Pairing of 83 active spin-½ fermions in momentum shells of a periodic cube: quasi-spin bounds

Above two frozen levels, the model keeps four levels at ε = 0, 1, 2, 3 (in model units), with room for 12, 8, 6, 24 time-reversed pairs. Of the 83 spin-½ fermions, one in level 1 stays unpaired (seniority 1), and its fixed energy 0 is left out. With p_j pairs in level j, and S₊ = Σ S_j₊ creating a pair in any state,
H = 2 p₂ + 4 p₃ + 6 p₄ − G S₊S₋, G = 0.3.
Bound the lowest energy E in this sector.

Bounds are rounded outwards (lower ones down, upper ones up), and the terms that go into them to the safe side. Gaps come from the printed numbers, unless stated otherwise.

Blocking leaves Ω = 11, 8, 6, 24 places for 41 pairs. The levels are quasi-spins 11/2, 4, 3, 12, with S_j₊S_j₋ = p_j(Ω_j − p_j + 1). The Fermi sea p = (11, 8, 6, 16) gives E ≤ 136 − 0.3·(11·1 + 8·1 + 6·1 + 16·9) = 85.3. The total quasi-spin is ≤ 49/2, so its Casimir gives S₊S₋ ≤ 41·9 = 369 and E ≥ 136 − 0.3·369 = 25.3. The state φ that attains 369 fills each level to 41/49, and has energy (41/49)·184 − 110.7 ≤ 43.3.

Hole pairs as bosons. The full levels have Σ 2ε_jΩ_j = 184, and S₊S₋ = S₋S₊ + 33. Since Ω_j − p_j ≥ S_j₋S_j₊/Ω_j, Cauchy–Schwarz shows that each of the 8 missing pairs takes away at most z, for any z > 6 with G Σ Ω_j/(z − 2ε_j) ≤ 1. At z = 18.84 that sum is 0.3·(11/18.84 + 8/16.84 + 6/14.84 + 24/12.84) < 1, so E ≥ 184 − 9.9 − 8·18.84 ≥ 23.3.

Schur complement. The state φ draws 41 of 49 places without replacement, so its energy variance is (41·8/48)·[992/49 − (184/49)²] ≤ 41.99. Orthogonal to φ the quasi-spin is ≤ 47/2, so S₊S₋ ≤ 40·8 and H ≥ 136 − 0.3·320 = 40. With φ's energy rounded down, the lower root of (43.25 − E)(40 − E) = 41.99 gives E ≥ 34.9.

Two-level pieces. Write H as a sum of three pieces, each with one step of the spectrum and a share of G, so that E is at least the sum of their minima. With q pairs above level k, a piece is tridiagonal in q, for two quasi-spins that Perron–Frobenius makes maximal.
k | piece | quasi-spins | q | lowest ≥
1 | 2 q − 0.078 S₊S₋ | 11/2, 19 | 30 to 38 | 33.801
2 | 2 q − 0.105 S₊S₋ | 19/2, 15 | 22 to 30 | 10.291
3 | 2 q − 0.117 S₊S₋ | 25/2, 12 | 16 to 24 | −4.190
Summing all three, E ≥ 39.90.

Barta. No off-diagonal element of H is positive, so E is at least the least local energy Hψ/ψ of any ψ > 0. With the amplitude Π x_j^p_j on each placement of the 41 pairs, Hψ/ψ = Σ 2ε_j p_j − G[41 + (Σ p_j/x_j)(Σ (Ω_j − p_j) x_j)]. For x = 1, 0.8938, 0.7881, 0.6814, the five lowest of the 161 fillings p and the highest are
(3, 8, 6, 24): 184 − 0.3·(41 + 54.7854·8) ≥ 40.215
(11, 0, 6, 24): 168 − 0.3·(41 + 53.8349·7.1504) ≥ 40.217
(11, 6, 0, 24): 156 − 0.3·(41 + 52.9346·6.5162) ≥ 40.220
(11, 8, 6, 16): 136 − 0.3·(41 + 51.0449·5.4512) ≥ 40.223
(11, 8, 0, 22): 148 − 0.3·(41 + 52.23702·6.0914) ≥ 40.241
(7, 8, 6, 20): 160 − 0.3·(41 + 52.9152·6.7256) ≥ 40.934
So E ≥ 40.215.

The projected BCS state (S₁₊ + 0.89 S₂₊ + 0.78 S₃₊ + 0.68 S₄₊)⁴¹|blocked⟩/41! has a squared norm of about 2.06, the t⁴¹ coefficient of (1 + t)¹¹ (1 + 0.7921 t)⁸ (1 + 0.6084 t)⁶ (1 + 0.4624 t)²⁴. It has ⟨p⟩ ≈ 9.86, 6.98, 5.03, 19.1 and, from unrounded values, Σ 2ε_j⟨p_j⟩ ≤ 148.8839 and ⟨S₊S₋⟩ ≥ 360.998, so E ≤ 148.8839 − 0.3·360.998 ≤ 40.585. Barta's least and greatest local energies Hψ/ψ for a converged ψ > 0 (161 components, 20 ms) give 40.583 ≤ E ≤ 40.584, with ⟨p⟩ ≈ 9.87, 6.98, 5.04, 19.1. That upper bound is a gain of 44.716 on the sea, of which this projected state misses 0.0022%.

The column G = 0.3 gives the gap from each lower bound above to 40.584, as a share of that gain. The other two use their own gains, and retuned, unrounded bounds.
method | G = 0.075 | G = 0.3 | G = 1.2 | time
Casimir | 182% | 34% | 7.7% | <1 ms
bosons | 88% | 39% | 8.7% | 60 ms
Schur | 160% | 13% | 0.13% | <1 ms
two-level pieces | 21% | 1.5% | 0.088% | 20 ms
Barta | 9.2% | 0.83% | 0.050% | 30 ms